Building a superpotential for the Lorentzian-screened Coulomb potential, one function at a time

In the continuum in three dimensions, H = −½∇² + V(r) in atomic units, with V(r) = −1/(r(1 + 0.004r²)). Bound the lowest level E with ℓ = 0 and with ℓ = 1 by factorizing H. Errors are relative to the binding energy.

Bounds are rounded outwards (lower ones down, upper ones up). Errors come from the printed numbers, unless stated otherwise; those marked "under" are worst cases, rounded up.

For ℓ = 0 and any φ(r), let A = d/dr − 1/r + φ. On reduced radial functions H = ½A†A + L, where L = V + ½(φ′ + 2φ/r − φ²), so E ≥ inf L (Barta), as A†A ≥ 0. If the solution of Au = 0 has a finite norm and energy, it gives the upper bound ⟨L⟩. Maximizing inf L is a convex problem. Of 27 candidate terms, each step adds the one that does best and can be rounded and proved in interval arithmetic, with near ties going to the shorter formula. A few of the others, picked by rank, are compared with it, using unrounded and uncertified optima. The tables give each step's bounds, L at a few radii, and the time to round and prove the lower bound. Errors are measured from the middle of the node count's interval.

1. Alone, a constant leaves an error of 1.2%. Using 1/(5 + r) instead would make it 15 times as large, and using e^(−0.2r) instead would make it 17 times as large. With φ = 1, L = 1/r − 0.5 − 1/(r(1 + 0.004r²)) ≥ −0.5, tightest at r = 0 and ∞. Here u = r exp(−r).
2. Adding 1/(5 + r) removes 56% of the error. That gain would be 97% as large with e^(−0.2r), 29% with 1/r and under 1% with r e^(−r). With φ = 0.996 + 0.04/(5 + r), L = 0.996/r − 0.496008 − 1/(r(1 + 0.004r²)) + 0.04/(r(5 + r)) − 0.03984/(5 + r) − 0.0208/(5 + r)² ≥ −0.4967, tightest at r ≈ 0.85. Here u = r (5 + r)^(−0.04) exp(−0.996r).
3. Adding r/(25 + r²) removes 92% of the error. That gain would be 98% as large with r e^(−0.04r²), 78% with e^(−0.5r) and under 1% with 1/r. With φ = 0.99 + 0.0503/(5 + r) + 0.138r/(25 + r²), L = 0.99/r − 0.49005 − 1/(r(1 + 0.004r²)) + 0.0503/(r(5 + r)) − 0.049797/(5 + r) + 0.207/(25 + r²) − 0.13662r/(25 + r²) − 0.026415045/(5 + r)² − 0.0069414r/((5 + r)(25 + r²)) − 0.147522r²/(25 + r²)² ≥ −0.49434, tightest at r ≈ 1.6.
4. Adding e^(−0.2r) removes 44% of the error. That gain would be 98% as large with r e^(−0.25r²). With φ = 0.994 + 0.2/(5 + r) + 0.104r/(25 + r²) − 0.03361e^(−0.2r), φ′ = −0.2/(5 + r)² − 0.104(5 + r)(r − 5)/(25 + r²)² + 0.006722e^(−0.2r) and L ≥ −0.49425, tightest at r ≈ 0.58 and 2.0.
5. Adding r e^(−0.5r) removes 96% of the error. That gain would be 98% as large with e^(−0.5r). With φ = 0.994 + 0.795/(5 + r) − 0.0292r/(25 + r²) − 0.15295e^(−0.2r) + 0.006103r e^(−0.5r), φ′ = −0.795/(5 + r)² + 0.0292(5 + r)(r − 5)/(25 + r²)² + 0.03059e^(−0.2r) + 0.0030515(2 − r)e^(−0.5r) and L ≥ −0.4941408, tightest at r ≈ 0.45 and 1.7.

A validated node count gives −0.494135798 < E < −0.494135797.
step | lower | error | upper | error | L(0.2) | L(0.66) | L(1.3) | L(2.3) | L(5) | time
1 | −0.5 | 1.2% | −0.494115 | 0.0042% | −0.4992 | −0.4974 | −0.4948 | −0.4910 | −0.4818 | 5 ms
2 | −0.4967 | 0.52% | −0.494122 | 0.0028% | −0.4852 | −0.4964 | −0.4959 | −0.4922 | −0.4820 | 30 ms
3 | −0.49434 | 0.041% | −0.49413495 | 0.00017% | −0.49428 | −0.49426 | −0.49431 | −0.49417 | −0.48917 | 50 ms
4 | −0.49425 | 0.023% | −0.49413556 | 0.000048% | −0.49360 | −0.49424 | −0.49420 | −0.49423 | −0.49128 | 0.1 s
5 | −0.4941408 | 0.0010% | −0.4941357973 | under 2×10⁻⁷% | −0.4940895 | −0.4941374 | −0.4941381 | −0.4941374 | −0.4941377 | 0.1 s

Refitting without one term multiplies the final unrounded error by 24 (a constant), 31 (1/(5 + r)), 5.7 (r/(25 + r²)), 30 (e^(−0.2r)) and 23 (r e^(−0.5r)). At step 5 the dual optimum (uncertified), the lowest-energy distribution that these terms can't rule out, puts probabilities 0.295, 0.664 and 0.041 at r ≈ 0.480, 1.74 and 4.67. Its ⟨r⟩ ≈ 1.49 and ⟨V⟩ ≈ −0.999 compare with the true 1.49 and −1.00.

For ℓ = 1, L = V + ½(φ′ + 4φ/r − φ²).

1. Alone, 1/(20 + r) leaves an error of 13%. Using e^(−0.05r) instead would make it 1.2 times as large, and using a constant instead would make it 1.3 times as large. With φ = 12/(20 + r), L = −1/(r(1 + 0.004r²)) + 24/(r(20 + r)) − 78/(20 + r)² ≥ −0.122, tightest at r ≈ 3.3. Here u = r² (20 + r)⁻¹².
2. Adding r e^(−0.05r) removes 98% of the error. That gain would be 98% as large with r e^(−0.0025r²). With φ = 10/(20 + r) + 0.0324r e^(−0.05r), L = −1/(r(1 + 0.004r²)) + 0.081e^(−0.05r) − 0.00081r e^(−0.05r) − 0.00052488r²e^(−0.1r) + 20/(r(20 + r)) − 0.324r e^(−0.05r)/(20 + r) − 55/(20 + r)² ≥ −0.10833, tightest at r ≈ 4.7. Here u = r² (20 + r)⁻¹⁰ exp(12.96e^(−0.05r) + 0.648r e^(−0.05r)).
3. Adding r/√(400 + r²) removes 92% of the error. That gain would be 98% as large with e^(−0.05r). With φ = 10.005/(20 + r) + 0.028r e^(−0.05r) + 0.07244r/√(400 + r²), φ′ = −10.005/(20 + r)² + 0.0014(20 − r)e^(−0.05r) + 28.976/(400 + r²)^(3/2) and L ≥ −0.108037, tightest at r ≈ 2.5 and 6.4.

A validated node count gives −0.108012210 < E < −0.108012209.
step | lower | error | upper | error | L(1) | L(2.7) | L(4.4) | L(6.9) | L(10) | time
1 | −0.122 | 13% | −0.1051 | 2.7% | −0.030 | −0.120 | −0.118 | −0.100 | −0.078 | 9 ms
2 | −0.10833 | 0.29% | −0.1080091 | 0.0029% | −0.10722 | −0.10803 | −0.10832 | −0.10798 | −0.10647 | 40 ms
3 | −0.108037 | 0.023% | −0.10801201 | 0.00018% | −0.107905 | −0.108036 | −0.108029 | −0.108035 | −0.107801 | 60 ms

At step 3 the dual optimum (uncertified), the lowest-energy distribution that these terms can't rule out, puts probabilities 0.44 and 0.56 at r ≈ 2.51 and 6.48. Its ⟨r⟩ ≈ 4.73 and ⟨V⟩ ≈ −0.245 compare with the true 4.74 and −0.246.

These factorizations alone put the excitation energy between 0.386098 and 0.386129.